Weighted clusters for a compass–Heisenberg-type model on the CdSO₄ net, K = (1, 1), J = 0.1

Spins 1/2 with Pauli matrices σ = (X, Y, Z) sit on the infinite CdSO₄ net (layers of parallel chains, stacked crosswise). Its 3D cell has two sites (A1, A2), and A1(1,0,0) is A1 shifted by (1,0,0) cells. Each cell's four bonds form two symmetry classes:
class 1, K₁ = 1: x-bond A1–A1(1,0,0); y-bond A2–A2(0,1,0) (making chains)
class 2, K₂ = 1: x-bond A1–A2; y-bond A1–A2(0,0,−1) (making chains)
H = Σ K σᵞᵢσᵞⱼ + J Σ σᵢ·σⱼ counts each bond once, with J = 0.1. Here γ is the bond's own axis. Bound the ground-state energy per site, e.

Bounds are rounded outwards (lower ones down, upper ones up). Unless stated otherwise, gaps and percentages come from the printed numbers.

Let k₁, k₂ be the means of ⟨σᵞσᵞ⟩ over each class and c₁, c₂ those of ⟨σ·σ⟩ over each class. Then e = k₁ + k₂ + 0.1 c₁ + 0.1 c₂. A symmetry that permutes the bonds' axes permutes X, Y and Z with them, by a rotation that includes time reversal if the permutation is odd. One bond is diagonal in Bell states, with levels −1.3, −0.9, 1.1, 1.1. Term by term, e ≥ −2 × 1.3 = −2.6000.

Any state bounds e from above. These repeat a unit along the given cell vectors, perhaps with commuting or disjoint gates on top, so that interval arithmetic can evaluate them on the infinite lattice.
optimized unit | repeated by | e ≤
four unentangled spins | (1,1,0) (1,−1,0) (0,0,1) | −1.3810
four spins with 8 commuting gates exp(−iθSᶻSᶻ), one a bond, in local axes | (1,1,0) (1,−1,0) (0,0,1) | −1.4384
one 16-site cluster | (2,−2,0) (1,1,1) (1,1,−1) | −1.4156
one 16-site cluster joined by four 4-site gates | (2,0,0) (0,2,1) (0,2,−1) | −1.4406

For Anderson's cluster bound, spread one cell's total couplings, 2 for k₁, 2 for k₂, 0.2 for c₁ and 0.2 for c₂, over the matching terms in a cluster, to make an operator W. Averaged over its symmetry copies, ⟨W⟩ = 2e in the ground state, so e ≥ λ/2 for its lowest eigenvalue λ. The weights can be tuned, and other terms added with weights that cancel over equivalent places, since neither changes that average. These are six of 50 clusters tried with tuned weights, each the best trade-off of bound and simplicity in its size range, except V, picked as a weaker contrast:
I, A1 with its four neighbours: A1, A2(0,0,−1), A2, A1(1,0,0), A1(−1,0,0)
II, a class-1 bond with five of its six neighbours: A1, A1(1,0,0), A2(0,0,−1), A2, A2(1,0,−1), A2(1,0,0), A1(−1,0,0)
III, a class-1 bond with its six neighbours and one further site: A1, A1(1,0,0), A2(0,0,−1), A2, A2(1,0,−1), A2(1,0,0), A1(−1,0,0), A1(2,0,0), A2(−1,0,−1)
IV, a class-1 bond with its six neighbours and three further sites: A1, A1(1,0,0), A2(0,0,−1), A2, A2(1,0,−1), A2(1,0,0), A1(−1,0,0), A1(2,0,0), A2(−1,0,−1), A2(0,1,0), A2(0,−1,0)
V, A1 with its four neighbours and six further sites: A1, A2(0,0,−1), A2, A1(1,0,0), A1(−1,0,0), A2(0,1,−1), A2(0,−1,−1), A2(0,1,0), A2(0,−1,0), A2(1,0,−1), A2(−1,0,−1)
VI, A1 with its four neighbours and nine further sites: A1, A2(0,0,−1), A2, A1(0,0,−1), A1(1,0,0), A1(−1,0,0), A2(0,1,0), A2(0,−1,0), A2(1,0,−1), A2(−1,0,−1), A2(1,0,0), A2(−1,0,0), A1(2,0,0), A1(−2,0,0)

The table has certified lower bounds on e, with the number of free weights in brackets. The gap is from a row's best bound to the best trial state's energy, relative to that energy's magnitude, 1.4406.
cluster | sites | bonds by class | equal weights | tuned weights | added pair terms | added four-site terms | gap | seconds
I | 5 | 2+2 | −1.8188 | −1.6234 (2) | −1.6091 (4) | none free | 12% | <0.1
II | 7 | 2+4 | −1.8012 | −1.5755 (8) | −1.5421 (37) | not run | 7.0% | 0.5
III | 9 | 3+5 | −1.7481 | −1.5447 (12) | −1.5155 (72) | not run | 5.2% | 9
IV | 11 | 5+5 | −1.6832 | −1.5375 (14) | −1.5043 (88) | not run | 4.4% | 43
V | 11 | 6+4 | −1.8264 | −1.5564 (8) | −1.5249 (40) | not run | 5.9% | 11
VI | 14 | 6+7 | −1.7597 | −1.5166 (12) | −1.4891 (72)* | not run | 3.4% | 78
A * marks a search that stopped early. On VI, tuned weights close 76% of the gap from −1.7597 and added pair terms 8.6%. The 9 sites of III beat the 11 of V by 0.0094.

Number the sites of VI from 1 to 14. Each row's terms share its weight evenly.
for | terms | equal weight | mean in a ground state of that W | tuned weight
k₁ | 1–5, 1–6 | 2/3 | −0.898 | 1.7
k₁ | 3–7, 3–8 | 2/3 | −0.897 | 0.12
k₁ | 5–13, 6–14 | 2/3 | −0.943 | 0.18
k₂ | 1–2 | 2/7 | −0.291 | 0.96
k₂ | 1–3 | 2/7 | −0.389 | 0.15
k₂ | 2–4 | 2/7 | −0.954 | 0.1
k₂ | 5–9, 6–10 | 4/7 | −0.319 | 0.8
k₂ | 5–11, 6–12 | 4/7 | −0.941 | −0.01
c₁ | 1–5, 1–6 | 1/15 | −1.009 | 0.08
c₁ | 3–7, 3–8 | 1/15 | −1.383 | 0.03
c₁ | 5–13, 6–14 | 1/15 | −1.138 | 0.09
c₂ | 1–2 | 1/35 | −1.010 | 0
c₂ | 1–3 | 1/35 | −0.493 | 0.09
c₂ | 2–4 | 1/35 | −2.595 | 0
c₂ | 5–9, 6–10 | 2/35 | −1.619 | 0.02
c₂ | 5–11, 6–12 | 2/35 | −1.098 | 0.09
Equal weights let k₂ be −0.954 on 2–4 but −0.291 on the equivalent 1–2. Tuning gives these two terms the weights 0.10 and 0.96, and both means become −0.570 in a mixture of the tuned W's lowest states. With these rounded weights, interval Cholesky factorization proves W ≥ −3.0345, so e ≥ −1.5173. The table's −1.5166 comes from a separate certificate, with the weights tuned to seven decimals.

That optimum still tells apart operators that the lattice makes equivalent. Added terms equalize the sets (a), (b) and (c) in turn, each the best of up to four tried, using seven of the 60 further free weights.
set | added terms | mean just before its turn | weight
(a) | X₁X₁₁, X₁X₁₂ | 0.512 | −0.042
(a) | X₃X₅, X₃X₆ | 0.535 | 0.029
(a) | X₄X₉, X₄X₁₀ | 0.234 | −0.048
(a) | X₁₁X₁₃, X₁₂X₁₄ | 0.622 | 0.061
(b) | X₁X₄ | 0.452 | −0.08
(b) | Y₂Y₃ | 0.605 | 0.029
(b) | Y₉Y₁₁, Y₁₀Y₁₂ | 0.662 | 0.051
(c) | X₁X₁₃, X₁X₁₄ | 0.637 | −0.129
(c) | X₅X₆ | 0.639 | −0.006
(c) | Y₇Y₈ | 0.825 | 0.135
The 16 earlier weights are now 1.454, 0.466, 0.08, 0.982, 0.305, 0.086, 0.683, −0.056, 0.113, 0, 0.087, −0.013, 0.101, 0.008, −0.003, 0.107. With this rounding, W ≥ −3.0047, so e ≥ −1.5024, a gain of 0.0149. With unrounded weights, the three steps bring 48.7%, 26.7% and 24.6% of the gain. The table's −1.4891 comes from a separate certificate, with all 72 free weights tuned to seven decimals.

The best lower bound is the table's entry for VI with added pair terms, whose certificate isn't printed. So −1.4891 ≤ e ≤ −1.4406, which is 0.0596 to 0.1081 below the unentangled state's −1.3810. Diagonalizing 16 sites with periods (2,−2,0) (1,1,1) (1,1,−1) gives an uncertified −1.4726.
uncertified mean | optimum of cluster VI | best trial state | difference × coefficient in e
k₁ | −0.7153 | −0.7607 | −0.0454
k₂ | −0.5306 | −0.4578 | 0.0728
c₁ | −1.2591 | −1.1902 | 0.0069
c₂ | −1.1492 | −1.0313 | 0.0118
The last column adds up to 0.0461, which differs from cluster VI's gap of 0.0485 as its optimum's means are only approximate.

Retuning cluster IV, without added terms, at other values of J gives these bounds, beside its uncertified means:
J | e ≥ | k₁ | k₂ | c₁ | c₂
−0.5 | −1.4658 | −0.48 | −0.50 | 0.48 | 0.50
−0.3 | −1.3347 | −0.60 | −0.59 | 0.21 | 0.26
−0.1 | −1.2815 | −0.69 | −0.59 | −0.02 | 0.06
0.3 | −2.0703 | −0.65 | −0.60 | −1.39 | −1.35
0.5 | −2.6270 | −0.62 | −0.60 | −1.41 | −1.41
0.9 | −3.7662 | −0.59 | −0.59 | −1.42 | −1.45
Used as a trial state at another J, the original ground state has energy e + (c₁ + c₂)(J − 0.1), which can't be below that row's bound. Since e ≤ −1.4406, J = 0.9 gives c₁ + c₂ ≥ (−3.7662 + 1.4406)/0.8 ≥ −2.907 and J = −0.1 gives c₁ + c₂ ≤ (−1.2815 + 1.4406)/(−0.2) ≤ −0.795.